Consistent marginals for the spin-1 XX J₁–J₂ chain with rhombic anisotropy

Each site n ∈ ℤ has a spin Sₙ of length 1 (ħ = 1), and

H = Σₙ [−(SˣₙSˣₙ₊₁ + SʸₙSʸₙ₊₁) + 1.5 (SˣₙSˣₙ₊₂ + SʸₙSʸₙ₊₂) − 0.5 [(Sˣₙ)² − (Sʸₙ)²]].

Bound the ground-state energy per site, e, by requiring a cluster's density matrix to look translation invariant.

Gaps and percentages come from the printed, rounded numbers, unless stated otherwise.

On S₁…S₅, sharing each term equally among its copies gives

K = −(1/4) (Sˣ₁Sˣ₂ + Sʸ₁Sʸ₂ + Sˣ₂Sˣ₃ + Sʸ₂Sʸ₃ + Sˣ₃Sˣ₄ + Sʸ₃Sʸ₄ + Sˣ₄Sˣ₅ + Sʸ₄Sʸ₅) + (1/2) (Sˣ₁Sˣ₃ + Sʸ₁Sʸ₃ + Sˣ₂Sˣ₄ + Sʸ₂Sʸ₄ + Sˣ₃Sˣ₅ + Sʸ₃Sʸ₅) − (1/10) [(Sˣ₁)² − (Sʸ₁)² + (Sˣ₂)² − (Sʸ₂)² + (Sˣ₃)² − (Sʸ₃)² + (Sˣ₄)² − (Sʸ₄)² + (Sˣ₅)² − (Sʸ₅)²],

whose translates add up to H. The sectors of K begin at −2.025 for even parity of the number of steps down from all spins up and −2.040 for odd. So e ≥ −2.040 (bounds are verified and rounded outwards). Averaged over translations, the true state has the same reduced density matrix (marginal) on S₁…S₄ and S₂…S₅, and minimizing ⟨K⟩ under that condition raises the bound to −1.919. To see what matters, each row below requires one more operator to have the same mean on all its copies in the cluster. Each was picked for its gain and simplicity, from up to 13 tried at that step.

operator | copies' means in the previous optimal density matrix | e ≥ | part of the full gain so far | lost if only this row is dropped (from unrounded values)
SᶻₙSᶻₙ₊₂ | −0.21, −0.45, −0.21 | −1.999 | 34% | 24%
(Sˣₙ)² | 0.88, 0.96, 0.83, 0.96, 0.88 | −1.976 | 53% | 37%
SˣₙSˣₙ₊₁ + SʸₙSʸₙ₊₁ | 0.24, 0.02, 0.02, 0.24 | −1.946 | 78% | 6%
(Sᶻₙ)²Sʸₙ₊₁Sʸₙ₊₂ | 0.013, −0.008, 0.050 | −1.943 | 80% | 3%
SˣₙSˣₙ₊₂ + SʸₙSʸₙ₊₂ | −1.135, −1.172, −1.134 | −1.941 | 82% | 2%

The multipliers of these conditions add terms that cancel between translates. Rounded, they give the certificate

K′ = −0.16 (Sˣ₁Sˣ₂ + Sʸ₁Sʸ₂) − 0.29 (Sˣ₂Sˣ₃ + Sʸ₂Sʸ₃) − 0.34 (Sˣ₃Sˣ₄ + Sʸ₃Sʸ₄) − 0.21 (Sˣ₄Sˣ₅ + Sʸ₄Sʸ₅) + 0.56 (Sˣ₁Sˣ₃ + Sʸ₁Sʸ₃) + 0.36 (Sˣ₂Sˣ₄ + Sʸ₂Sʸ₄) + 0.58 (Sˣ₃Sˣ₅ + Sʸ₃Sʸ₅) − 0.1 [(Sˣ₁)² − (Sʸ₁)²] − 0.1 [(Sˣ₂)² − (Sʸ₂)²] − 0.1 [(Sˣ₃)² − (Sʸ₃)²] − 0.1 [(Sˣ₄)² − (Sʸ₄)²] − 0.1 [(Sˣ₅)² − (Sʸ₅)²] + 0.16 Sᶻ₁Sᶻ₃ − 0.26 Sᶻ₂Sᶻ₄ + 0.1 Sᶻ₃Sᶻ₅ + 0.15 (Sˣ₁)² + 0.18 (Sˣ₂)² − 0.82 (Sˣ₃)² + 0.18 (Sˣ₄)² + 0.31 (Sˣ₅)² − 0.09 (Sᶻ₁)²Sʸ₂Sʸ₃ − 0.06 (Sᶻ₂)²Sʸ₃Sʸ₄ + 0.15 (Sᶻ₃)²Sʸ₄Sʸ₅.

The sectors of K′ begin at −1.9412 for even parity and −1.9405 for odd. So e ≥ −1.942. The last row's −1.941 uses the multipliers before rounding, and the full −1.919 uses all the conditions, in separate certificates.

Matrix-product states of bond dimension χ give e ≤ −1.824 (χ = 2), −1.870 (χ = 4) and −1.872 (χ = 8 to 32). The best product state found has −1.760, so the correlation energy is about 0.112. The table's three lower bounds impose no condition, equal means for the terms of H, and equal marginals. The gap from the third to −1.872 is given relative to the correlation energy.

cluster | states | no condition | terms of H | marginals | gap | time
S₁S₂S₃ | 27 | −2.317 | −2.190 | −2.189 | 283% | 0.4 s
S₁…S₄ | 81 | −2.364 | −2.187 | −2.181 | 276% | 0.07 s
S₁…S₅ | 243 | −2.040 | −1.956 | −1.919 | 42% | 2 s

Hence −1.919 ≤ e ≤ −1.872. The lower bound comes from the marginals on S₁…S₅, by a separate certificate that is not printed. On S₁…S₅, operators outside H close 44% of the gap left at −1.956.

uncertified mean | optimum on 5 spins | trial state
SˣₙSˣₙ₊₁ + SʸₙSʸₙ₊₁ | 0.022 | 0.043
SˣₙSˣₙ₊₂ + SʸₙSʸₙ₊₂ | −1.156 | −1.074
(Sˣₙ)² − (Sʸₙ)² | 0.326 | 0.436
SᶻₙSᶻₙ₊₂ | −0.181 | −0.128
(Sˣₙ)² | 0.918 | 0.958
(Sᶻₙ)²Sʸₙ₊₁Sʸₙ₊₂ | 0.011 | 0.023

The optimum has entropy 1.32 bits on S₁…S₅ but 2.63 on S₁…S₄, a drop that no translation-invariant state can have.

With coefficient g on O = (Sˣₙ)² − (Sʸₙ)², equal marginals within S₁…S₄ and freshly optimized trial states with χ ≤ 16 give:

g | e ≥ | e ≤ | product state | gap | ⟨O⟩ at the optimum | in the trial state
−0.25 | −2.137 | −1.772 | −1.628 | 253% | 0.118 | 0.358
−0.5 | −2.181 | −1.872 | −1.760 | 276% | 0.230 | 0.436
−0.75 | −2.251 | −1.988 | −1.898 | 292% | 0.334 | 0.487
−1 | −2.347 | −2.114 | −2.042 | 324% | 0.427 | 0.526
−1.5 | −2.600 | −2.394 | −2.344 | 412% | 0.578 | 0.592